Low levels of a sum of two powers in six dimensions, bounded by tangent power laws

In the continuum in six dimensions, H = −∇² + V(r) (ħ = 1, mass ½), with V(r) = r² + 15r^(3/2). A level (n,ℓ) has n radial nodes and angular momentum ℓ. Bound (0,0), (0,1), (1,0), (0,2), (1,1), (0,4), (2,1), (1,3) and (3,0), with errors relative to each level's kinetic energy.

Bounds are rounded outwards (lower ones down, upper ones up). Errors and gaps come from the printed numbers.

Here V′ = 22.5√r + 2r is positive, and V″ = 11.25/√r + 2. If V is a convex function of h(r), each tangent c + a h lies below V and bounds every level from below, by min–max. Concavity gives upper bounds. Any contact radius t is valid. The tables round the best t, and give the tangent's a and c, the level in the potential a h, and the bound that results. Errors are measured from the middle of the node count's intervals, in the last table.

For h = −1/r, rV″ + 2V′ = 56.25√r + 6r is positive, so V is convex in h. Then a = 22.5t^(5/2) + 2t³ and c = 37.5t^(3/2) + 3t². The Coulomb levels give E ≥ c − 0.25a²/N², with N = n + ℓ + 2.5. This is best where t³V′ = 22.5t^(7/2) + 2t⁴ equals 2N².
level | N | t | a | c | level of a h | lower | error
(0,0) | 2.5 | 0.83 | 15.265 | 30.42 | −9.32 | 21.1 | 31%
(0,1) | 3.5 | 1 | 24.50 | 40.50 | −12.25 | 28.2 | 23%
(1,0) | 3.5 | 1 | 24.50 | 40.50 | −12.25 | 28.2 | 57%
(0,2) | 4.5 | 1.15 | 34.95 | 50.21 | −15.08 | 35.1 | 18%
(1,1) | 4.5 | 1.15 | 34.95 | 50.21 | −15.08 | 35.1 | 47%
(0,4) | 6.5 | 1.42 | 59.79 | 69.50 | −21.15 | 48.3 | 13%
(2,1) | 5.5 | 1.29 | 46.82 | 59.94 | −18.12 | 41.8 | 60%
(1,3) | 6.5 | 1.42 | 59.79 | 69.50 | −21.15 | 48.3 | 35%
(3,0) | 5.5 | 1.29 | 46.82 | 59.94 | −18.12 | 41.8 | 75%

For h = r², rV″ − V′ = −11.25√r is negative, so V is concave in h. Then a = 11.25/√t + 1 and c = 3.75t^(3/2). The oscillator gives E ≤ c + M√a, with M = 4n + 2ℓ + 6. This is best where t³V′ = 22.5t^(7/2) + 2t⁴ equals 0.5M².
level | M | t | a | c | level of a h | upper | error
(0,0) | 6 | 0.92 | 12.729 | 3.309 | 21.407 | 24.72 | 3.9%
(0,1) | 8 | 1.08 | 11.825 | 4.209 | 27.510 | 31.72 | 2.9%
(1,0) | 10 | 1.22 | 11.185 | 5.05 | 33.44 | 38.5 | 6.2%
(0,2) | 10 | 1.22 | 11.185 | 5.053 | 33.444 | 38.50 | 2.3%
(1,1) | 12 | 1.36 | 10.65 | 5.95 | 39.16 | 45.2 | 5.8%
(0,4) | 14 | 1.48 | 10.2474 | 6.752 | 44.816 | 51.57 | 1.6%
(2,1) | 16 | 1.59 | 9.922 | 7.52 | 50.40 | 58.0 | 6.6%
(1,3) | 16 | 1.59 | 9.922 | 7.52 | 50.40 | 58.0 | 4.4%
(3,0) | 18 | 1.7 | 9.628 | 8.31 | 55.85 | 64.2 | 7.3%

For h = r^(3/2), rV″ − V′/2 = r is positive, so V is convex in h. Then a = 15 + 4√t/3 and c = −t²/3. By scaling, E ≥ c + ε a^(4/7), where ε is a node-count bound for −∇² + r^(3/2).
level | ε | t | a | c | level of a h | lower | error
(0,0) | 4.9867 | 0.91 | 16.2719 | −0.2760 | 24.5507 | 24.274 | 0.35%
(0,1) | 6.4089 | 1.07 | 16.3792 | −0.3816 | 31.6712 | 31.289 | 0.28%
(1,0) | 7.6426 | 1.2 | 16.4606 | −0.4800 | 37.8750 | 37.395 | 0.61%
(0,2) | 7.7802 | 1.21 | 16.4667 | −0.4880 | 38.5651 | 38.077 | 0.24%
(1,1) | 8.9708 | 1.33 | 16.5377 | −0.590 | 44.576 | 43.98 | 0.59%
(0,4) | 10.412 | 1.47 | 16.6166 | −0.7203 | 51.8784 | 51.158 | 0.20%
(2,1) | 11.426 | 1.56 | 16.6653 | −0.811 | 57.026 | 56.21 | 0.72%
(1,3) | 11.542 | 1.57 | 16.671 | −0.822 | 57.616 | 56.79 | 0.49%
(3,0) | 12.582 | 1.67 | 16.723 | −0.930 | 62.920 | 61.99 | 0.84%

A validated node count gives the true levels. They are shown with the gap between the best bounds above and the uncertified kinetic energy and mean radius:
level | E between | envelope gap | ⟨T⟩ | ⟨r⟩
(0,0) | 24.3105 and 24.3106 | 4.2% | 10.5 | 0.885
(0,1) | 31.3271 and 31.3272 | 3.2% | 13.6 | 1.05
(1,0) | 37.4941 and 37.4942 | 6.8% | 16.3 | 1.15
(0,2) | 38.1160 and 38.1161 | 2.5% | 16.6 | 1.20
(1,1) | 44.092 and 44.093 | 6.4% | 19.2 | 1.29
(0,4) | 51.2031 and 51.2032 | 1.8% | 22.3 | 1.46
(2,1) | 56.387 and 56.388 | 7.3% | 24.5 | 1.50
(1,3) | 56.912 and 56.913 | 4.9% | 24.8 | 1.53
(3,0) | 62.217 and 62.218 | 8.2% | 27.1 | 1.58

Of the eight steps between these levels in order of energy, the envelopes prove (0,0) < (0,1), (0,1) < (1,0), (0,2) < (1,1), (1,1) < (0,4), (0,4) < (2,1) and (1,3) < (3,0).